Smearing bounds for a quantum plasma of three species

Point charges Z fill space on a rigid background of charge density −3/(4πr_s³), with Coulomb forces, in Hartree units. We bound the ground-state energy per particle, ε, at r_s = 0.03, 0.3, 1.5 and 15.

Species | Fixed share | Z | Mass | Statistics
A | 0.1 | 3 | 1 | Fermi, two flavours
B | 0.2 | 4 | 2 | Fermi, two flavours
C | 0.7 | 5 | 3 | Fermi, two flavours

Bounds are rounded outwards (lower ones down, upper ones up), and each species' trial energy is rounded up. Gaps come from the printed numbers.

Following Lieb and Narnhofer, smear each charge over a radius R, with a share Q(y) of it within yR. By Newton's theorem that lowers the repulsion, and with the self-energies Z²α/R added the electrostatic energy is positive. Here α = (1 + ∫₀¹Q²/y² dy)/2. The background costs ZβR²/(2r_s³) more, with β = ∫₀¹y² dQ. The best R = r_s∛(Zα/β) bounds the potential energy by −cZ^(5/3)/r_s, where c = (3/2)∛(α²β).

(a) The density ∝ y(1 + 3y²)(1 − y²) has Q = (6/5)y⁴ + (8/5)y⁶ − (9/5)y⁸, so Q²/y² = (36/25)y⁶ + (96/25)y⁸ − (44/25)y¹⁰ − (144/25)y¹² + (81/25)y¹⁴. Then 2α = 1 + 36/175 + 32/75 − 4/25 − 144/325 + 27/125 = 42496/34125, and β = 4/5 + 6/5 − 36/25 = 14/25. So ∛(α/β) = 1.036 and c ≤ 0.9016.

(b) The density ∝ y²(1 + y²)(1 − y⁵) has Q = (84/67)y⁵ + (60/67)y⁷ − (42/67)y¹⁰ − (35/67)y¹², so Q²/y² = (7056/4489)y⁸ + (10080/4489)y¹⁰ + (3600/4489)y¹² − (7056/4489)y¹³ − (10920/4489)y¹⁵ − (4200/4489)y¹⁷ + (1764/4489)y¹⁸ + (2940/4489)y²⁰ + (1225/4489)y²². Then 2α = 1 + 784/4489 + 10080/49379 + 3600/58357 − 504/4489 − 1365/8978 − 700/13467 + 1764/85291 + 140/4489 + 1225/103247 = 1999420675/1683132594, and β = 60/67 + 140/201 − 35/67 − 30/67 = 125/201. So ∛(α/β) = 0.9848 and c ≤ 0.9047.

(c) The density ∝ (1 + y²)(1 − y)/y² has Q = (12/7)y − (6/7)y² + (4/7)y³ − (3/7)y⁴, so Q²/y² = 144/49 − (144/49)y + (132/49)y² − (120/49)y³ + (52/49)y⁴ − (24/49)y⁵ + (9/49)y⁶. Then 2α = 1 + 144/49 − 72/49 + 44/49 − 30/49 + 52/245 − 4/49 + 9/343 = 4994/1715, and β = 4/7 − 3/7 + 12/35 − 2/7 = 1/5. So ∛(α/β) = 1.938 and c ≤ 1.1269.

The uniform ball has α = β = 3/5 and c = 9/10, the best of these. Here ⟨Z^(5/3)⟩ = 0.1 × 6.2403 + 0.2 × 10.079 + 0.7 × 14.620 = 12.874, which one radius for all would raise to ∛(⟨Z²⟩²⟨Z⟩) = ∛(21.6² × 4.6) = 12.899. Ideal Fermi seas bound the kinetic energy by (0.1 × 0.086067 + 0.2 × 0.068312 + 0.7 × 0.10498)/r_s² = 0.095755/r_s². From above, fermions take the best of a Fermi sea, a polarized one and a polarized determinant of Gaussians on a bcc lattice. The species are either mixed but independent, or apart in neutral domains, and the table has each one's energy per particle.

r_s | 0.03 | 0.3 | 1.5 | 15
ε ≥, uniform balls of one radius | −280.6 | −37.64 | −7.697 | −0.7736
ε ≥, (a) | −280.6 | −37.63 | −7.696 | −0.7734
ε ≥, (b) | −281.9 | −37.76 | −7.723 | −0.7761
ε ≥, (c) | −377.2 | −47.30 | −9.630 | −0.9668
ε ≥, uniform balls with R ∝ ∛Z | −279.9 | −37.56 | −7.682 | −0.7721
A mixed | 57.3 (sea) | −3.49 (crystal) | −1.138 (crystal) | −0.1386 (crystal)
B mixed | −10.0 (sea) | −11.41 (crystal) | −2.878 (crystal) | −0.3208 (crystal)
C mixed | −87.1 (sea) | −29.58 (crystal) | −7.051 (crystal) | −0.7681 (crystal)
ε ≤, mixed | −57.2 | −23.33 | −5.625 | −0.6156
A apart | 495.0 (sea) | −3.62 (sea) | −2.314 (crystal) | −0.3279 (crystal)
B apart | 89.7 (sea) | −17.26 (crystal) | −4.861 (crystal) | −0.5655 (crystal)
C apart | −83.3 (sea) | −31.86 (crystal) | −7.678 (crystal) | −0.8399 (crystal)
ε ≤, apart | 9.2 | −26.11 | −6.578 | −0.7338
best gap/(0.9⟨Z^(5/3)⟩/r_s) | 58% | 30% | 14% | 5.0%